Casimir inequalities for a spin-½ Heisenberg strip with three sites, two triangles and one pendant spin per cell

Each cell n ∈ ℤ has spins aₙ, bₙ and cₙ of length ½ (ħ = 1), and

H = Σₙ [aₙ·bₙ + aₙ·cₙ + cₙ·aₙ₊₁ + aₙ·aₙ₊₁ + cₙ·cₙ₊₁].

Bound the ground-state energy per cell, e, in exact rationals by adding angular momenta.

Bounds and percentage ranges are rounded outwards (lower ends down, upper ends up), but a fraction's decimal after ≈ is rounded to the nearest. The gap and percentages come from the printed bounds.

Averaged over n, let x = ⟨aₙ·bₙ⟩, y = ⟨aₙ·cₙ + cₙ·aₙ₊₁⟩/2, z = ⟨aₙ·aₙ₊₁⟩ and u = ⟨cₙ·cₙ₊₁⟩, so that e = x + 2y + z + u. A block here is two groups of spins, with one coupling inside each and one between them. The pairs in a group of total length A add up to [A(A + 1) − Σs(s + 1)]/2, and groups of lengths A ≥ B have a scalar product in [−B(A + 1), AB]. A block's lowest level, averaged over its images under the lattice's symmetries, is a linear inequality on the means, and a linear program combines these.

Single bonds give x ≥ −3/4, y ≥ −3/4, z ≥ −3/4 and u ≥ −3/4, so e ≥ −3/4 − 3/2 − 3/4 − 3/4 = −15/4 = −3.75.

Blocks of three spins:
- a₁·(b₁ + a₂) ≥ −½×(1 + 1), so x + z ≥ −1 (the last optimum had −3/2).
- (c₁ + a₂ + c₂)² ≥ 3/4 (spin ½ or more) puts its three pairs' sum at or above (3/4 − 3×3/4)/2, so 2y + u ≥ −3/4 (was −9/4).
Then e = (x + z) + (2y + u) ≥ −1 − 3/4 = −7/4 = −1.75. An optimal point is x = −1/2, y = −1/8, z = −1/2, u = −1/2. Such blocks of four, five or six gain nothing in x, y, z and u alone.

Bring in the uncoupled p = ⟨bₙ·cₙ + cₙ·bₙ₊₁⟩/2, which must cancel in the end:
- With a₂ + c₂ of length 0 or 1, 2 (a₂ + c₂)·(c₁ + b₂ + a₃) + 5 a₂·c₂ is at least 0 − 15/4 = −15/4 or −5 + 5/4 = −15/4, so 2x + 9y + 2z + 2u + 2p ≥ −15/4.
- With c₁ + b₂ + c₂ of length ½ or 3/2, 3 a₂·(c₁ + b₂ + c₂) + c₁·b₂ + c₁·c₂ + b₂·c₂ is at least −9/4 − 3/4 = −3 or −15/4 + 3/4 = −3, so 3x + 6y + u + 2p ≥ −3.
- a₂·(a₁ + b₂ + a₃) ≥ −½×(3/2 + 1), so x + 2z ≥ −5/4 (was −3/2).
- c₂·(c₁ + c₃) ≥ −½×(1 + 1), so u ≥ −1/2.
- With c₁ + c₂ of length 0 or 1, −2 b₂·(c₁ + c₂) + c₁·c₂ is at least 0 − 3/4 = −3/4 or −1 + 1/4 = −3/4, so u − 4p ≥ −3/4.
Then e = (1/7)(2x + 9y + 2z + 2u + 2p) + (5/42)(3x + 6y + u + 2p) + (5/14)(x + 2z) + (13/28)u + (11/84)(u − 4p) ≥ −15/28 − 5/14 − 25/56 − 13/56 − 11/112 = −187/112 ≈ −1.6696. An optimal point is x = −37/56, y = −3/28, z = −33/112, u = −1/2, p = 1/16.

Bring in the uncoupled q = ⟨aₙ·bₙ₊₁ + bₙ·aₙ₊₁⟩/2, r = ⟨aₙ·cₙ₊₁ + cₙ·aₙ₊₂⟩/2 and t = ⟨cₙ·cₙ₊₂⟩, which must cancel in the end:
- With c₁ + b₂ + c₂ + a₃ of length 0, 1 or 2, 4 a₂·(c₁ + b₂ + c₂ + a₃) + c₁·b₂ + c₁·c₂ + c₁·a₃ + b₂·c₂ + b₂·a₃ + c₂·a₃ is at least 0 − 3/2 = −3/2, −4 − 1/2 = −9/2 or −6 + 3/2 = −9/2, so 4x + 9y + 4z + u + 2p + q + r ≥ −9/2.
- (a₁ + b₁ + c₁)² ≥ 3/4 (spin ½ or more) puts its three pairs' sum at or above (3/4 − 3×3/4)/2, so x + y + p ≥ −3/4.
- (a₁ + b₁ + a₂)² ≥ 3/4 (spin ½ or more) puts its three pairs' sum at or above (3/4 − 3×3/4)/2, so x + z + q ≥ −3/4.
- With c₁ + c₂ + a₃ of length ½ or 3/2, −3 b₂·(c₁ + c₂ + a₃) + c₁·c₂ + c₁·a₃ + c₂·a₃ is at least −3/4 − 3/4 = −3/2 or −9/4 + 3/4 = −3/2, so y + u − 6p − 3q + r ≥ −3/2.
- With c₁ + a₂ of length 0 or 1, −2 c₃·(c₁ + a₂) + c₁·a₂ is at least 0 − 3/4 = −3/4 or −1 + 1/4 = −3/4, so y − 2r − 2t ≥ −3/4.
- (c₁ + c₂ + c₃)² ≥ 3/4 (spin ½ or more) puts its three pairs' sum at or above (3/4 − 3×3/4)/2, so 2u + t ≥ −3/4.
Then e = (3/16)(4x + 9y + 4z + u + 2p + q + r) + (1/10)(x + y + p) + (1/10)(x + 2z) + (1/20)(x + z + q) + (19/240)(y + u − 6p − 3q + r) + (2/15)(y − 2r − 2t) + (1/5)u + (4/15)(2u + t) ≥ −27/32 − 3/40 − 1/8 − 3/80 − 19/160 − 1/10 − 1/10 − 1/5 = −8/5 = −1.6. An optimal point is x = −3/4, y = −1/20, z = −1/4, u = −1/2, p = 1/20, q = 1/4, r = 1/10, t = 1/4.

All two-group blocks of up to six among seven consecutive spins (ordered a₁, b₁, c₁, a₂, …), with 13 unknowns, give e ≥ −91/57 ≈ −1.5965 from 12 inequalities, a separate certificate that is not printed. The uncoupled p, q, r and t were picked with hindsight, by trying subsets of the means in this program's certificate.

From above, take products of blocks in which two groups at full length are coupled to their least total spin. The projection theorem gives the moments, and a bond between blocks has their product. Periods of 1, 2 and 3 cells were searched.
- Single spins, repeated every two cells: point a₁, b₂, c₂ up and b₁, c₁, a₂ down. Then x = −1/4, y = (2×1/4 − 2×1/4)/4 = 0, z = −1/4 and u = −1/4, so e ≤ −3/4 = −0.75.
- Pairs, repeated every two cells: couple a₁ with b₁ to a singlet, so that ⟨a₁·b₁⟩ = −3/4; likewise c₁ with c₂; likewise a₂ with b₂. Then x = −3/4, y = 0, z = 0 and u = (−3/4 + 0)/2 = −3/8, so e ≤ −9/8 = −1.125.
- Up to five spins: nothing lower was found.

Numerically, weighted clusters of 13 spins certify e ≥ −1.399 (0.9 s for the best cluster tried), and a matrix-product state of bond dimension 32 certifies e ≤ −1.364 (1 s). The gap between the rational bounds −91/57 (from all two-group blocks) and −9/8 is 0.471, about 35% of |e| ≈ 1.364. By the numerical bounds, the rational lower bound's own error is 41 to 50% of that gap.

The matrix-product state has x = −0.624, y = −0.071, z = −0.194, u = −0.404, p = 0.051, q = 0.152, r = 0.068 and t = 0.146 (uncertified). Its excess over −8/5 is the sum of each inequality's slack times its multiplier:

inequality | slack | multiplier | product
4x + 9y + 4z + u + 2p + q + r ≥ −9/2 | 0.507 | 3/16 | 0.095
x + y + p ≥ −3/4 | 0.106 | 1/10 | 0.011
x + 2z ≥ −5/4 | 0.238 | 1/10 | 0.024
x + z + q ≥ −3/4 | 0.084 | 1/20 | 0.004
y + u − 6p − 3q + r ≥ −3/2 | 0.331 | 19/240 | 0.026
y − 2r − 2t ≥ −3/4 | 0.251 | 2/15 | 0.033
u ≥ −1/2 | 0.096 | 1/5 | 0.019
2u + t ≥ −3/4 | 0.088 | 4/15 | 0.023

These products, from the rounded means, add up to 0.235.

With coupling J on the u bonds, e = x + 2y + z + Ju. Keep to coupled pairs. Other blocks then matter too:
- (a₁ + c₁ + a₂)² ≥ 3/4 (spin ½ or more) puts its three pairs' sum at or above (3/4 − 3×3/4)/2, so 2y + z ≥ −3/4.

J | optimal x, y, z, u | e ≥
0 to 1 | −3/4, −1/4, −1/4, −1/4 | −3/2 − (1/4)J
1 to 4 | −3/4, −1/8, −1/4, −1/2 | −5/4 − (1/2)J